Bazley's bounds for a two-electron quantum dot, with truncated Coulomb repulsion

Two electrons in ℝ² have H = ½(p₁² + p₂² + r₁² + r₂²) + V in oscillator units, with V = 1/(0.5 + r) at distance r. E is the second level with relative angular momentum 5 (a triplet) and an unexcited centre of mass.

Bounds are rounded outwards (lower ones down, upper ones up). Gaps come from the printed numbers.

Write the state as f(r) times the free r⁵ exp(−r²/4). On f, H = 7 + K + V, and means ⟨…⟩ have the weight r¹¹ exp(−r²/2). Here Krᵏ = k rᵏ − k(k + 10) rᵏ⁻², so Kr² = −24 + 2r² and Kr⁴ = −56r² + 4r⁴. ⟨Krᵏ⟩ = 0 and ⟨r⟩ = μ = (693/256)√(π/2) ≈ 3.392761 give ⟨r²⟩ = 12, ⟨r³⟩ = 13μ, ⟨r⁴⟩ = 168, ⟨r⁵⟩ = 195μ, ⟨r⁶⟩ = 2688, ⟨r⁷⟩ = 3315μ, ⟨r⁸⟩ = 48384 and ⟨r⁹⟩ = 62985μ.

K has eigenfunctions f₀ = 1, f₁ = 1 − (1/12)r² and f₂ = 1 − (1/6)r² + (1/168)r⁴, at 0, 2 and 4, and ⟨f₁²⟩ = ⟨1 − (1/6)r² + (1/144)r⁴⟩ = 1 − 2 + 7/6 = 1/6 and ⟨f₂²⟩ = ⟨1 − (1/3)r² + (5/126)r⁴ − (1/504)r⁶ + (1/28224)r⁸⟩ = 1 − 4 + 20/3 − 16/3 + 12/7 = 1/21. If P projects on the first n, Schwarz's inequality gives Bazley's V ≥ P(PV⁻¹P)⁻¹P. K plus this smaller operator is an n × n matrix with all other levels untouched, so its levels are lower bounds. V⁻¹ = 0.5 + r needs
⟨f₀|0.5 + r|f₀⟩ = ⟨1/2 + r⟩ = 1/2 + μ
⟨f₀|0.5 + r|f₁⟩ = ⟨1/2 + r − (1/24)r² − (1/12)r³⟩ = 1/2 + μ − 1/2 − (13/12)μ = −(1/12)μ
⟨f₁|0.5 + r|f₁⟩ = ⟨1/2 + r − (1/12)r² − (1/6)r³ + (1/288)r⁴ + (1/144)r⁵⟩ = 1/12 + (3/16)μ
⟨f₀|0.5 + r|f₂⟩ = ⟨1/2 + r − (1/12)r² − (1/6)r³ + (1/336)r⁴ + (1/168)r⁵⟩ = −(1/168)μ
⟨f₁|0.5 + r|f₂⟩ = ⟨1/2 + r − (1/8)r² − (1/4)r³ + (5/504)r⁴ + (5/252)r⁵ − (1/4032)r⁶ − (1/2016)r⁷⟩ = −(17/672)μ
⟨f₂|0.5 + r|f₂⟩ = ⟨1/2 + r − (1/6)r² − (1/3)r³ + (5/252)r⁴ + (5/126)r⁵ − (1/1008)r⁶ − (1/504)r⁷ + (1/56448)r⁸ + (1/28224)r⁹⟩ = 1/42 + (185/3136)μ.
Normalized, V⁻¹ ≈ [[3.893, −0.6925, −0.09255], [−0.6925, 4.317, −0.9634], [−0.09255, −0.9634, 4.703]], which is inverted before rounding.
For n = 2, inverting and adding K gives [[0.2644, 0.0424], [0.0424, 2.2385]], with second eigenvalue 1.25145 + √(0.98705² + 0.0424²) ≈ 2.239 < 4, so E − 7 ≥ 2.239.
For n = 3, inverting and adding K gives [[0.2654, 0.0458, 0.0146], [0.0458, 2.2507, 0.0523], [0.0146, 0.0523, 4.2236]], with second eigenvalue 2.250 < 6, so E − 7 ≥ 2.250.

Rayleigh–Ritz in the same functions gives upper bounds. Here are the bounds on E − 7, with gaps relative to V's shift of this level, about 0.253.
n | lower | upper | gap
2 | 2.239 | 2.255 | 6.3%
3 | 2.2503 | 2.2529 | 1.0%
4 | 2.25199 | 2.25268 | 0.27%
8 | 2.252623 | 2.252648 | 0.0099%
16 | 2.25264618 | 2.25264674 | 0.00022%
32 | 2.2526467200 | 2.2526467294 | 3.7×10⁻⁶%
Altogether 9.2526467200 ≤ E ≤ 9.2526467294.